Sturmian bounds for H₁₂¹¹⁺ as a cuboctahedron

Nuclei 1–12 (charge 1) are 1.5 from the origin along the permutations of (±1,±1,0). They are held fixed. An electron in ℝ³, at distances r₁, …, r₁₂ from them, has H = −½Δ − 1/r₁ − … − 1/r₁₂ in atomic units. We enclose its ground energy E.

Bounds are rounded outwards (lower ones down, upper ones up). Gaps come from the printed bounds.

The point group Oh makes all 12 sites equivalent. The table gives the distances Rᵢⱼ, the potential of the other charges Zⱼ, and ⟨H⟩ (rounded up) in each nucleus's own 1s orbital. Distances, overlaps and matrices are shown rounded, but used unrounded.
site | to 1–12 | Σ Zⱼ/Rᵢⱼ | 1s energy
1 | 1.5 (×4), 2.12 (×2), 2.60 (×4), 3 | 5.48 | −5.57
Site 1 gives E ≤ −5.57, and merging all 12 units of charge gives E ≥ −72.

In the inner product of −½Δ + k²/2, k/rᵢ = Σₙ Pᵢₙ/n, where Pᵢₙ projects on the n² Sturmians of shell n about site i (hydrogen orbitals, all with exponent k). So H ≥ −k²/2 exactly when K = Σ ZᵢPᵢₙ/n is at most k (Birman–Schwinger). Past shell N, replacing 1/n by 1/(N+1) raises K and gives a lower bound on E, while replacing it by 0 gives an upper bound. As Σₙ Pᵢₙ = 1, either leaves a finite matrix.

For N = 1, K ≤ 6 + ½Σ ZᵢPᵢ₁, and that sum's nonzero eigenvalues are those of Mᵢⱼ = S(Rᵢⱼ)Zⱼ, with the overlap S(R) = (1+kR)e^(−kR). For a positive v, the top one lies between the least and greatest (Mv)ᵢ/vᵢ (Collatz–Wielandt). At k = 6.6, S(1.5) = 0.00055 and the rest are under 0.0005. Each row sums to 1 + 4×0.00055 + …, which unrounded is at most 1.003. So K ≤ 6 + 1.003/2 ≤ 6.6, and E ≥ −21.78.
For the upper bound, K ≥ Σ ZᵢPᵢ₁. At k = 2, S(1.5) = 0.199, S(2.12) = 0.075, S(2.60) = 0.034 and S(3) = 0.017. Each row sums to 1 + 4×0.199 + 2×0.075 + 4×0.034 + 0.017, which unrounded is at least 2.101. So K reaches 2.101 ≥ 2, and E ≤ −2.

For N = 2, K ≤ 4 + Σ Zᵢ(2Pᵢ₁/3 + Pᵢ₂/6). The ground state is positive, hence symmetric, which leaves 3 functions: the 1s, the 2s and the 2p that points away from the centroid, each summed over equivalent sites and divided by the root of their number. With w = kR, overlaps along a bond are e^(−w) times −2w²/3 (1s, 2s), 1+w−2w²/3+w³/3 (2s, 2s), 2w(1+w)/3 (1s, facing 2p), w(1+w−w²)/3 (2s, facing 2p), 1+w−w³/3 (parallel 2pσ) and 1+w+w²/3 (2pπ). At k = 4.7, let G be the Gram matrix, and d be 4.7 − 4 divided by 2Zᵢ/3 or Zᵢ/6. Then G ≤ diag(d) proves K ≤ k.
G | 1s | 2s | 2p | d
1s | 1.029 | −0.123 | −0.072 | 1.05
2s | −0.123 | 1.355 | 0.199 | 4.2
2p | −0.072 | 0.199 | 1.185 | 4.2
diag(d) − G has the positive pivots 0.0208, 2.11 and 2.57, so E ≥ −11.045.

More shells, with k tuned, give these bounds in interval arithmetic. Only functions invariant under Oh are needed, as the ground state is positive.
N | functions | tail 12/(N+1) | lower | upper | gap/(−E) | time
1 | 1 | 6 | −21.2 | −2.0 | 273% | 20 ms
2 | 3 | 4 | −11.1 | −3.5 | 108% | 20 ms
3 | 7 | 3 | −7.88 | −4.95 | 42% | 10 ms
4 | 13 | 12/5 | −7.20 | −6.12 | 15% | 20 ms
6 | 34 | 12/7 | −7.051 | −6.974 | 1.1% | 20 ms
8 | 70 | 4/3 | −7.039 | −7.019 | 0.28% | 20 ms
12 | 203 | 12/13 | −7.0337 | −7.0282 | 0.078% | 80 ms
16 | 444 | 12/17 | −7.0327 | −7.0305 | 0.031% | 0.4 s
20 | 825 | 4/7 | −7.0323 | −7.0312 | 0.016% | 1.6 s
From N = 12 to 20 the gap falls like N^−3.2. The upper bound passes site 1's −5.57 by N = 4. An uncertified Ritz calculation in 552 Gaussians gives −7.0318.

A cut only misprices the weight beyond it. Here, uncertified, are the N = 20 trial state's weights ⟨Pᵢₙ⟩ in percent, the Gaussians' ⟨1/rᵢ⟩ = −∂E/∂Zᵢ, and the same derivative of the N = 2 lower bound.
site | n=1 | 2 | 3 | 4 | 5 | 6 | n>6 | ⟨1/rᵢ⟩ | at N=2
1 | 3.9 | 12.6 | 25.0 | 29.2 | 19.4 | 7.4 | 2.5 | 0.651 | 1.77
So ⟨−½Δ⟩ ≈ −7.032 + 12×0.651 ≈ 0.78.

Multiplying every length by t, at N = 20, with the nuclear repulsion U ≥ 32.89/t:
t | E | gap/(−E) | E + U at least
0.25 | [−21.8157, −21.8146] | 0.0050% | 109
0.5 | [−12.74863, −12.74772] | 0.0071% | 53.0
0.75 | [−9.05153, −9.05058] | 0.010% | 34.8
1 | [−7.0323, −7.0312] | 0.016% | 25.8
1.25 | [−5.7569, −5.7556] | 0.023% | 20.5
1.5 | [−4.8773, −4.8758] | 0.031% | 17.0
2 | [−3.7423, −3.7403] | 0.053% | 12.7
E rises with t (Lieb–Simon), so each row's lower bound holds out to the next, starting from −72 at t = 0. That keeps E + U above hydrogen's −0.5 for all t ≤ 2.